Quantum Max Cut on a 5-regular graph with 8 vertices and 20 edges

On 8 qubits, hᵢⱼ = (1 − SWAPᵢⱼ)/2 projects on a singlet. Bound the top eigenvalue λ of Σ hᵢⱼ over the 20 edges 1–2, 1–3, 1–4, 1–5, 1–6, 2–3, 2–4, 2–7, 2–8, 3–4, 3–6, 3–8, 4–5, 4–7, 5–6, 5–7, 5–8, 6–7, 6–8, 7–8.

Bounds are rounded outwards (lower ones down, upper ones up). Percentages come from the printed bounds, and the share of λ that the matching achieves is rounded down.

Any state's score bounds λ from below. A maximum cut, {1,4,7,8} | {2,3,5,6}, misses 1–4, 2–3, 3–6, 4–7, 5–6, 7–8, and scores 14/2 as a product state. Singlets on the matching 1–6, 2–3, 4–7, 5–8 leave 1/4 on the other edges, and score 4 + 16/4 = 8.

From above, a star of d edges has Σh ≤ (d+1)/2, so the positive parts of 2⟨h⟩ − 1 form a fractional matching. Its dual, yᵢ + yⱼ ≥ 1 with y = 1/2 on every vertex, gives λ ≤ (20 + 4)/2 = 12.

Squares of Hermitian operators are nonnegative, and expand by h² = h and {hᵢⱼ, hᵢₖ} = (hᵢⱼ + hᵢₖ − hⱼₖ)/2. Images are under the 16 symmetries generated by (3 4)(5 6)(7 8), (1 2)(5 7)(6 8), (1 4)(2 3)(6 7) and (1 5)(2 8)(3 7)(4 6).
  (9 − 4(h₁₂ + h₁₅ + h₁₆) − 3(h₁₃ + h₁₄))² = 81 − 28(h₁₂ + h₁₅ + h₁₆) − 22.5(h₁₃ + h₁₄) − 6(h₂₃ + h₂₄ + h₃₅ + h₃₆ + h₄₅ + h₄₆) − 8(h₂₅ + h₂₆ + h₅₆) − 4.5h₃₄, weight 4, 8 images
  (10 − 5h₁₂ − 4(h₁₃ + h₁₄ + h₁₅ + h₁₆))² = 100 − 35h₁₂ − 30(h₁₃ + h₁₄ + h₁₅ + h₁₆) − 10(h₂₃ + h₂₄ + h₂₅ + h₂₆) − 8(h₃₄ + h₃₅ + h₃₆ + h₄₅ + h₄₆ + h₅₆), weight 1, 8 images
The weighted sum is ≥ 0, with constant 8×4×81 + 8×100 = 3392. Dropping non-edges, each coefficient of −h should reach 348:
  1–2, 3–4, 5–8, 6–7: 2×4×28 + 2×4×4.5 + 2×35 + 2×8 = 346, short by 2 each
  8 edges like 1–3: 2×4×22.5 + 2×4×6 + 4×8 + 2×30 + 2×10 + 8 = 348
  8 edges like 1–5: 2×4×28 + 2×4×6 + 2×30 + 2×8 = 348
Since h ≤ 1, λ ≤ (3392 + 8)/348 < 9.7702.

Diagonalization certifies 9.46050 ≤ λ ≤ 9.46051. Measured from the lower end, the stars are 27% off and these squares 3.3%. At level k of a hierarchy, a semidefinite program finds the best sum of squares of degree-k polynomials in Paulis or swaps:
  Pauli level 1 (4 moments): λ ≤ 12.2427, 29% off
  swap level 1 (26 moments): λ ≤ 9.4811, 0.22% off
  Pauli level 2 (26 moments): λ ≤ 9.4671, 0.070% off
  swap level 1 plus products of two edges (72 moments, 0.2 s): λ ≤ 9.46051, <0.001% off

Uncertified ⟨h⟩ at swap level 1 (in brackets, the top eigenstate), for one edge of each symmetry class: 0.74 (0.74) on 1–2, 0.26 (0.27) on 1–3, 0.56 (0.55) on 1–5.

Total spin 4 scores 0. For each lower total spin S, the top eigenvalue, and its bound from swap level 1 with ⟨hS²⟩ = S(S+1)⟨h⟩ imposed:
  S = 3, irrep [7,1], dimension 8 − 1 = 7: x/2 ≈ 3.707, where x² − 12x + 34 = 0; bound 3.712
  S = 2, irrep [6,2], dimension 28 − 8 = 20: x/2 ≈ 6.526, where x³ − 30x² + 292x − 924 = 0; bound 6.604
  S = 1, irrep [5,3], dimension 56 − 28 = 28: 8.446; bound 8.539
  S = 0, irrep [4,4], dimension 70 − 56 = 14: x/2 ≈ 9.461, where x³ − 44x² + 628x − 2904 = 0; bound 9.482
Only S = 0 has a bound reaching λ.

By the printed squares alone, the matching achieves 8/9.7702 ≥ 81.8% of λ.